Weighted clusters for the spin-1/2 Heisenberg model on the Cairo pentagonal lattice, J = (1, 1)

Spins 1/2 sit on the infinite Cairo pentagonal lattice (the dual of the tiling 3².4.3.4). Its 2D cell has six sites (A1, A2, B1 to B4), and B2(0,−1) is B2 shifted by (0,−1) cells. Each cell's ten bonds form two symmetry classes:
class 1, J₁ = 1: A1–B1, A1–B2(0,−1), A1–B3, A1–B4, A2–B1(1,0), A2–B2, A2–B3, A2–B4(1,1) (making a connected net)
class 2, J₂ = 1: B1–B2, B3–B4(1,0) (making dimers)
H = Σ J Sᵢ·Sⱼ counts each bond once, with ħ = 1. Bound the ground-state energy per site, e.

Bounds are rounded outwards (lower ones down, upper ones up). Unless stated otherwise, gaps and percentages come from the printed numbers.

Let c₁, c₂ be the means of ⟨S·S⟩ over each class. Then e = (4/3)c₁ + (1/3)c₂. Adding angular momenta shows 2c₁ + c₂ ≥ −5/4 on a three-arm star (B1, A1, B2, A2(−1,0)) and 4c₁ ≥ −3/2 on a four-arm star (A1, B1, B3, B4, B2(0,−1)). Multiplying by 1/3 and 1/6 and summing gives e ≥ −0.6667.

Any state bounds e from above. These repeat a unit along the given cell vectors, perhaps with commuting or disjoint gates on top, so that interval arithmetic can evaluate them on the infinite lattice.
optimized unit | repeated by | e ≤
twelve unentangled spins | (1,1) (1,−1) | −0.3190
twelve spins with 20 commuting gates exp(−iθSᶻSᶻ), one a bond, in local axes | (1,1) (1,−1) | −0.4587
one 14-site and one 10-site cluster | (2,−2) (1,1) | −0.4487
one 14-site and one 10-site cluster joined by three 4-site and four 3-site gates | (2,−2) (1,1) | −0.4835

For Anderson's cluster bound, spread one cell's total couplings, 8 for c₁ and 2 for c₂, over the matching terms in a cluster, to make an operator W. Averaged over its symmetry copies, ⟨W⟩ = 6e in the ground state, so e ≥ λ/6 for its lowest eigenvalue λ. The weights can be tuned, and other terms added with weights that cancel over equivalent places, since neither changes that average. These are six of 49 clusters tried with tuned weights, each the best trade-off of bound and simplicity in its size range, except IV, picked as a weaker contrast:
I, B1 with two of its three neighbours and two further sites: B1, A1, A2(−1,0), B4, B3(−1,0)
II, A1 with its four neighbours and three further sites: A1, B1, B2(0,−1), B3, B4, B1(0,−1), A2(−1,−1), B3(−1,0)
III, a class-1 bond with its five neighbours and four further sites: A1, B1, B2, B3, B4, A2(−1,0), B2(0,−1), B3(−1,0), A2, B4(0,1), A1(0,1)
IV, a class-2 bond with its four neighbours and six further sites: B1, B2, A1, A2, A1(0,1), A2(−1,0), B3, B4(0,1), B4, B3(−1,0), B3(0,1), B4(1,1)
V, A1 with its four neighbours and eight further sites: A1, B1, B3, B4, B2(0,−1), B2, B1(0,−1), B3(−1,0), B4(1,0), A2, A2(−1,0), A2(0,−1), A2(−1,−1)
VI, a class-2 bond with its four neighbours and ten further sites: B1, B2, A1, A2, A1(0,1), A2(−1,0), B3, B4(0,1), B4, B3(−1,0), B3(0,1), B4(1,1), B1(1,0), B1(0,1), B2(−1,0), B2(0,−1)

The table has certified lower bounds on e, with the number of free weights in brackets. The gap is from a row's best bound to the best trial state's energy, relative to that energy's magnitude, 0.4835.
cluster | sites | bonds by class | equal weights | tuned weights | added pair terms | added four-site terms | gap | seconds
I | 5 | 4+1 | −0.6227 | −0.6227 (1) | none free | none free | 29% | <0.1
II | 8 | 6+2 | −0.6359 | −0.5982 (6) | −0.5612 (18) | −0.5518 (78) | 14% | 0.5
III | 11 | 11+2 | −0.6244 | −0.5617 (11) | −0.5429 (40) | not run | 12% | 1
IV | 12 | 12+3 | −0.6116 | −0.5681 (3) | −0.5597 (6) | −0.5569 (15) | 15% | 0.8
V | 13 | 12+4 | −0.6091 | −0.5552 (2) | −0.5340 (6) | not run | 10% | 1
VI | 16 | 16+3 | −0.6254 | −0.5500 (4) | −0.5311 (17) | not run | 9.8% | 21
On VI, tuned weights close 53% of the gap from −0.6254 and added pair terms 13%. The 11 sites of III beat the 12 of IV by 0.014.

Number the sites of VI from 1 to 16. Each row's terms share its weight evenly.
for | terms | equal weight | mean in a ground state of that W | tuned weight
c₁ | 1–3, 1–6, 2–4, 2–5 | 2 | −0.123 | 4.36
c₁ | 3–7, 4–7, 5–8, 6–8 | 2 | −0.342 | 1.75
c₁ | 3–9, 4–12, 5–11, 6–10 | 2 | −0.214 | 1.23
c₁ | 3–16, 4–13, 5–14, 6–15 | 2 | −0.541 | 0.66
c₂ | 1–2 | 2/3 | −0.665 | 1.66
c₂ | 9–10, 11–12 | 4/3 | −0.652 | 0.34
Equal weights let c₁ be −0.541 on 3–16 but −0.123 on the equivalent 1–3. Tuning gives these two terms the weights 0.17 and 1.1, and both means become −0.299 in a mixture of the tuned W's lowest states. For total Sᶻ = 0, 1, 2, 3, 4, W's lowest levels are −3.2998, −3.2993, −3.2859, −3.2283, −3.1564, and no other sector goes below the least of them. With these rounded weights, interval Cholesky factorization proves W ≥ −3.2999, so e ≥ −0.5500.

That optimum still tells apart operators that the lattice makes equivalent. Added terms equalize the sets (a), (b) and (c) in turn, each the best of up to four tried, using five of the 13 further free weights.
set | added terms | mean just before its turn | weight
(a) | S·S on 1–7, 1–8, 2–7, 2–8 | 0.017 | −1.25
(a) | S·S on 1–9, 1–10, 2–11, 2–12 | 0.056 | 0.66
(a) | S·S on 7–13, 7–16, 8–14, 8–15 | 0.163 | 0.27
(a) | S·S on 9–16, 10–15, 11–14, 12–13 | 0.187 | 0.32
(b) | S·S on 3–4, 5–6 | −0.015 | −0.58
(b) | S·S on 3–6, 4–5 | 0.090 | 0.58
(c) | S·S on 1–15, 1–16, 2–13, 2–14 | 0.131 | −0.18
(c) | S·S on 7–9, 7–12, 8–10, 8–11 | 0.174 | 0.18
The six earlier weights are now 4.64, 1.18, 1.21, 0.97, 1.93, 0.07. With this rounding, W ≥ −3.2012, so e ≥ −0.5336, a gain of 0.0164. With unrounded weights, the three steps bring 68%, 28% and 4% of the gain. The table's −0.5311 comes from a separate certificate, with all 17 free weights tuned to seven decimals.

The best lower bound is the table's entry for VI with added pair terms, whose certificate isn't printed. So −0.5311 ≤ e ≤ −0.4835, which is 0.1645 to 0.2121 below the unentangled state's −0.3190. Diagonalizing 12 sites with periods (1,1) (1,−1) gives an uncertified −0.5330, which the lower bound rules out for the infinite lattice.
uncertified mean | optimum of cluster VI | best trial state | difference × coefficient in e
c₁ | −0.2878 | −0.2517 | 0.0481
c₂ | −0.4420 | −0.4436 | −0.0005
The last column adds up to 0.0476, which is cluster VI's gap.

Retuning cluster V, without added terms, at other values of J₂ gives these bounds, beside its uncertified means:
J₂ | e ≥ | c₁ | c₂
0.25 | −0.4921 | −0.37 | −0.05
0.5 | −0.5024 | −0.35 | −0.21
0.75 | −0.5249 | −0.33 | −0.32
1.25 | −0.5904 | −0.30 | −0.45
1.5 | −0.6293 | −0.29 | −0.48
2 | −0.7150 | −0.27 | −0.54
Used as a trial state at another J₂, the original ground state has energy e + ((1/3)c₂)(J₂ − 1), which can't be below that row's bound. Since e ≤ −0.4835, J₂ = 2 gives c₂ ≥ (−0.7150 + 0.4835)/(1/3) ≥ −0.695 and J₂ = 0.25 gives c₂ ≤ (−0.4921 + 0.4835)/(−0.25) ≤ 0.035.